A quantum dot of 22 unit cubes in four layers

Layer 1:
· · · · ·
· · · A ·
· · B C ·
D E F G ·
· · · · ·

Layer 2:
· · · H ·
· · · I ·
· · J K ·
· · L M N
· · · O ·

Layer 3:
· · · · ·
· · · · ·
· · P Q ·
· · R S ·
· · · · ·

Layer 4:
· · · · ·
· · · · ·
· · T U ·
· · · V ·
· · · · ·

Layers are stacked along z, with x to the right and y up the page. Bound the lowest eigenvalue λ of the continuum −∇² in the union of A to V, with ψ = 0 on its surface. Where is the coarse lower bound's slack?

Bounds are rounded outwards (lower ones down, upper ones up). Gaps come from the printed bounds.

Enlarging the dot lowers λ, so the enclosing 5×5×4 box gives λ ≥ π²(1/25 + 1/25 + 1/16) ≥ 1.406. The ball of the same volume 22, with a radius just under 1.7383, lies lower too (Faber–Krahn), so λ ≥ π²/1.7383² ≥ 3.266. Along a wall-to-wall chord of length ℓ, the kinetic energy is at least π²/ℓ² per unit probability. Summed over the axis-parallel chords through a point, 1/ℓ² is 1/25 + 1/16 + 1/9 = 769/3600 in M; 1/16 + 1/16 + 1/9 = 17/72 in G; 1/25 + 1/16 + 1/4 = 141/400 in K; 1/16 + 1/9 + 1/4 = 61/144 in C and F; 1/9 + 1/9 + 1/4 = 17/36 in L; 1/16 + 1/4 + 1/4 = 9/16 in B, J, P, Q, S and U; and no less in A, D, E, H, I, N, O, R, T and V. So λ ≥ 769π²/3600 ≥ 2.108.

A plane section, which costs at least its own lowest level (certified separately), can replace two of the chords. Each cube then pays for its section and for the chord normal to it.

normal | sections and their lower bounds | a cheapest cube | λ ≥
x | ACGHIKMOQSUV 2.37; BFJLPRT 3.49; D, E, N 19.73 | G: 2.37 + π²/16 | 2.98
y | BCJKPQTU 3.08; DEFGLMNRSV 3.14; AI 12.33; H, O 19.73 | K: 3.08 + π²/25 | 3.47
z | HIJKLMNO 4.14; ABCDEFG 4.48; PQRS 4.93; TUV 9.58 | J: 4.14 + π²/16 | 4.75

The inscribed 2×2×3 box BCFGJKLMPQRS gives λ ≤ 11π²/18 ≤ 6.032. A better trial state mixes the normalized ground states of four boxes, each extended by zero: u₁ on BCFGJKLMPQRS (2×2×3, level 6.032), u₂ on BCJKPQTU (2×1×4, level 12.96), u₃ on ACGIKM (1×3×2, level 13.44) and u₄ on LMN (3×1×1, level 20.84). Where they overlap, (∫uᵢuⱼ, ∫∇uᵢ·∇uⱼ) is (0.534, 2.97) for u₁u₂; (0.394, 1.84) for u₁u₃; (0.348, 1.63) for u₁u₄; (0.258, 1.08) for u₂u₃; (0.153, 0.718) for u₃u₄. These are rounded to the safe side, and ψ = 25u₁ + u₂ + 2u₃ + u₄ has ∫ψ² ≥ 716.144 and ∫|∇ψ|² ≤ 4278.752, so λ ≤ 5.975.

Hersch's method gives each shared face its own number p, and adds p∫ψ² over that face to the energy on one side and −p∫ψ² on the other, which changes nothing in total. Each cube then separates into intervals with these Robin coefficients at their ends (∞ at walls), and λ is at least the lowest cube's level. The table gives each interval's two coefficients and its ground state, with rounded constants and coordinates measured within the cube, and adds up the exact levels, each rounded down.

cube | x ends: ground state | y | z | level ≥
A | (∞, ∞): sin(πx) | (−2.3, ∞): sinh(2.25(1−y)) | (∞, −0.8): sin(0.759z) | 9.86 − 5.06 + 0.57 = 5.37
B | (∞, −0.4): sin(1.26x) | (0, ∞): cos(πy/2) | (∞, −0.5): sin(1.17z) | 1.59 + 2.46 + 1.35 = 5.40
C | (0.4, ∞): sin(1.79(1−x)) | (0, 2.3): cos(1.12y) | (∞, −0.7): sin(0.921z) | 3.20 + 1.25 + 0.84 = 5.29
D | (∞, −3.8): sinh(3.80x) | (∞, ∞): sin(πy) | (∞, ∞): sin(πz) | −14.42 + 9.86 + 9.86 = 5.30
E | (3.8, −3.8): exp(3.8x) | (∞, ∞): sin(πy) | (∞, ∞): sin(πz) | −14.44 + 9.86 + 9.86 = 5.28
F | (3.8, −0.2): sin(1.11x + 0.28) | (∞, 0): sin(πy/2) | (∞, −0.4): sin(1.26z) | 1.22 + 2.46 + 1.59 = 5.27
G | (0.2, ∞): sin(1.69(1−x)) | (∞, 0): sin(πy/2) | (∞, −1): z | 2.85 + 2.46 = 5.31
H | (∞, ∞): sin(πx) | (−3.8, ∞): sinh(3.80(1−y)) | (∞, ∞): sin(πz) | 9.86 − 14.42 + 9.86 = 5.30
I | (∞, ∞): sin(πx) | (−2.9, 3.8): sinh(2.90(1−y) + 1.0) | (0.8, ∞): sin(1.96(1−z)) | 9.86 − 8.40 + 3.83 = 5.29
J | (∞, −0.3): sin(1.35x) | (0, ∞): cos(πy/2) | (0.5, 0.6): cos(1.00z − 0.46) | 1.82 + 2.46 + 1.00 = 5.28
K | (0.3, ∞): sin(1.74(1−x)) | (−0.2, 2.9): sin(1.04(1−y) + 0.34) | (0.7, 0.6): cos(1.08z − 0.57) | 3.03 + 1.07 + 1.16 = 5.26
L | (∞, −0.2): sin(1.43x) | (∞, 0): sin(πy/2) | (0.4, 0.4): cos(0.866z − 0.43) | 2.05 + 2.46 + 0.74 = 5.25
M | (0.2, 3.8): sin(1.37(1−x) + 0.35) | (3.8, 0.2): sin(1.37y + 0.35) | (1, 0.8): cos(1.25z − 0.68) | 1.87 + 1.87 + 1.55 = 5.29
N | (−3.8, ∞): sinh(3.80(1−x)) | (∞, ∞): sin(πy) | (∞, ∞): sin(πz) | −14.42 + 9.86 + 9.86 = 5.30
O | (∞, ∞): sin(πx) | (∞, −3.8): sinh(3.80y) | (∞, ∞): sin(πz) | 9.86 − 14.42 + 9.86 = 5.30
P | (∞, −0.2): sin(1.43x) | (0.3, ∞): sin(1.74(1−y)) | (−0.6, 2.3): sin(0.451(1−z) + 0.19) | 2.05 + 3.03 + 0.20 = 5.28
Q | (0.2, ∞): sin(1.69(1−x)) | (0, ∞): cos(πy/2) | (−0.6, 1.6): sin(0.173(1−z) + 0.11) | 2.85 + 2.46 + 0.02 = 5.33
R | (∞, −0.3): sin(1.35x) | (∞, −0.3): sin(1.35y) | (−0.4, ∞): sin(1.26(1−z)) | 1.82 + 1.82 + 1.59 = 5.23
S | (0.3, ∞): sin(1.74(1−x)) | (∞, 0): sin(πy/2) | (−0.8, 2.3): sinh(0.477(1−z) + 0.21) | 3.03 + 2.46 − 0.23 = 5.26
T | (∞, −0.8): sin(0.759x) | (∞, ∞): sin(πy) | (−2.3, ∞): sinh(2.25(1−z)) | 0.57 + 9.86 − 5.06 = 5.37
U | (0.8, ∞): sin(1.96(1−x)) | (0.8, ∞): sin(1.96(1−y)) | (−1.6, ∞): sinh(1.43(1−z)) | 3.83 + 3.83 − 2.04 = 5.62
V | (∞, ∞): sin(πx) | (∞, −0.8): sin(0.759y) | (−2.3, ∞): sinh(2.25(1−z)) | 9.86 + 0.57 − 5.06 = 5.37

Hence λ ≥ 5.23, set by R, which beats the planes' 4.75. Subdividing tightens this. Each row below uses the optimal p on its grid for the lower bound, and Rayleigh–Ritz with piecewise triquadratic functions for the upper one. Graded parts grow as 1:3:5 from both ends.

parts per side | numbers p | functions | lower | upper | gap/upper | time
1 | 33 | 71 | 5.30 | 5.69 | 6.9% | 20 ms
2 equal | 396 | 935 | 5.39 | 5.61 | 3.9% | 90 ms
4 equal | 3696 | 9263 | 5.47 | 5.59 | 2.1% | 1.3 s
4 graded | 3696 | 9263 | 5.509 | 5.579 | 1.3% | 1.5 s
6 graded | 13068 | 33431 | 5.538 | 5.574 | 0.65% | 14 s

With undivided cubes, the best p makes all 22 levels equal, and their Lagrange multipliers act as probabilities. On the best trial state the 22 inequalities have a total slack of 5.574 − 5.30 ≈ 0.27. The shares, uncertified, are:

cube | multiplier | trial probability | slack
M | 17.8% | 16.8% | 40.5%
K | 15.7% | 16.0% | 18.4%
J | 12.2% | 13.1% | 1.7%
L | 12.1% | 13.0% | 1.4%
Q | 6.3% | 6.2% | 2.0%
S | 6.2% | 5.9% | 5.3%
P | 5.4% | 5.3% | 4.5%
C | 5.1% | 5.0% | 5.5%
R | 4.6% | 4.7% | 1.6%
G | 4.0% | 4.4% | 1.7%
F | 4.2% | 4.2% | 5.3%
B | 3.9% | 4.1% | 1.0%
U | 0.4% | 0.3% | 1.3%
I | 0.5% | 0.3% | 2.5%
N | 0.4% | 0.2% | 2.1%
O | 0.4% | 0.2% | 2.0%
A | 0.3% | 0.1% | 0.7%
T, V (each) | 0.2% | 0.1% | 0.9%
E | 0.1% | <0.1% | 0.7%
the other two together | <0.1% | <0.1% | <0.1%